Two atoms in a one-dimensional trap with a point barrier

Atoms A and B of masses 3 and 2 move on a continuous line, each in a harmonic trap with ħ = ω = 1, at whose centre sits a fixed point barrier C. Pairs repel by gδ(x − x′), with g(AB) = 5, g(AC) = 5 and g(BC) = 3. E is the lowest level of even parity.

Bounds are rounded outwards (lower ones down, upper ones up). Gaps come from the printed numbers.

In mass-scaled coordinates this is a plane oscillator, where a pair of reduced mass μ makes a δ line of strength γ = g√μ: 5√(6/5) = 5.4772 for AB, 5√3 = 8.6603 for AC and 3√2 = 4.2426 for BC. Each ordering fills a wedge of angle φ, with cos²φ = (6/5) × 3/3² = 2/5 (50.768°) for BAC, cos²φ = (6/5) × 2/2² = 3/5 (39.232°) for ABC and φ = 90° for ACB. Free levels are 1, 3, 3, 3, 5, 5, 5, 5, …, and hard cores on all three pairs give 1 + 180°/90.000° in ACB, so 1 ≤ E ≤ 3.

In the free state with (0, 0) quanta along and across AB, √π V = 5.4772 + 8.6603 + 4.2426 ≈ 18.380, so first order estimates 1 + 18.380/√π = 11.370, beyond even the hard-core value.

Weinstein weakens each line by letting it act on only n Hermite modes. With G their free resolvent, each negative eigenvalue of 1/γ + G(ε) is a level lifted above ε. Take ε = 2.37 and the mode exp(−x²/2), which leaves 1.87 for the motion across. On one line G = Γ(−0.685)/2Γ(−0.185) = 0.3344. Between lines √π G = Σⱼ C(2j, j) 4⁻ʲ cos²ʲφ/(2j + 1 − ε):
AB and AC: −1/1.37 + (1/5)/0.63 + (3/50)/2.63 + (1/50)/4.63 + (7/1000)/6.63 + …, so the whole series gives G = −0.2166
AB and BC: −1/1.37 + (3/10)/0.63 + (27/200)/2.63 + (27/400)/4.63 + (567/16000)/6.63 + …, so G = −0.1006
AC and BC: −1/1.37, so G = −0.4118.
On AB, AC and BC, 1/γ + G = [[0.1826 + 0.3344, −0.2166, −0.1006], [−0.2166, 0.1155 + 0.3344, −0.4118], [−0.1006, −0.4118, 0.2357 + 0.3344]], with eigenvalues −0.0076, 0.606 and 0.938. Of one free level under 2.37, none can stay, so E ≥ 2.37. At 2.42, [[0.573, −0.186, −0.062], [−0.186, 0.505, −0.397], [−0.062, −0.397, 0.626]] lifts zero of one, too few.

Rayleigh–Ritz with polynomials in each wedge's polar coordinates gives upper bounds. Gaps are relative to the shift from 1, about 1.81.
n | trial functions | lower | upper | gap | time
1 | hard cores | 2.37 | 3.00 | 35% | 90 ms
2 | 19 | 2.782 | 2.820 | 2.1% | 0.11 s
4 | 61 | 2.8076 | 2.8119 | 0.24% | 0.15 s
8 | 127 | 2.81090 | 2.81185 | 0.052% | 0.19 s
16 | 271 | 2.81159 | 2.81185 | 0.014% | 0.54 s
32 | 433 | 2.811769 | 2.811843 | 0.0041% | 1.5 s
So 2.811769 ≤ E ≤ 2.811843. Eight modes give 2.639 without AB (whose trial ⟨V⟩ is 0.010), 2.132 without AC (whose trial ⟨V⟩ is 0.065) and 2.277 without BC (whose trial ⟨V⟩ is 0.108).

The same methods enclose the other low levels of this symmetry.
level | free | bounds (lower at n = 8) | all cores hard
second | 3 | [4.165204, 4.165258] | 1 + 180°/50.768° ≈ 4.546 in BAC
third | 3 | [4.62278, 4.62301] | 3 + 180°/90.000° ≈ 5.000 in ACB
fourth | 3 | [4.7713, 4.7744] | 1 + 360°/90.000° ≈ 5.000 in ACB
fifth | 5 | [5.165991, 5.166002] | 1 + 180°/39.232° ≈ 5.588 in ABC
sixth | 5 | [6.10253, 6.10276] | 3 + 180°/50.768° ≈ 6.546 in BAC

Scaling all couplings:
g(AB), g(AC), g(BC) | lower at n = 16 | upper
0.5, 0.5, 0.3 | 1.76484 | 1.76498
2.5, 2.5, 1.5 | 2.63066 | 2.63101
10, 10, 6 | 2.90401 | 2.90422
50, 50, 30 | 2.98021 | 2.98036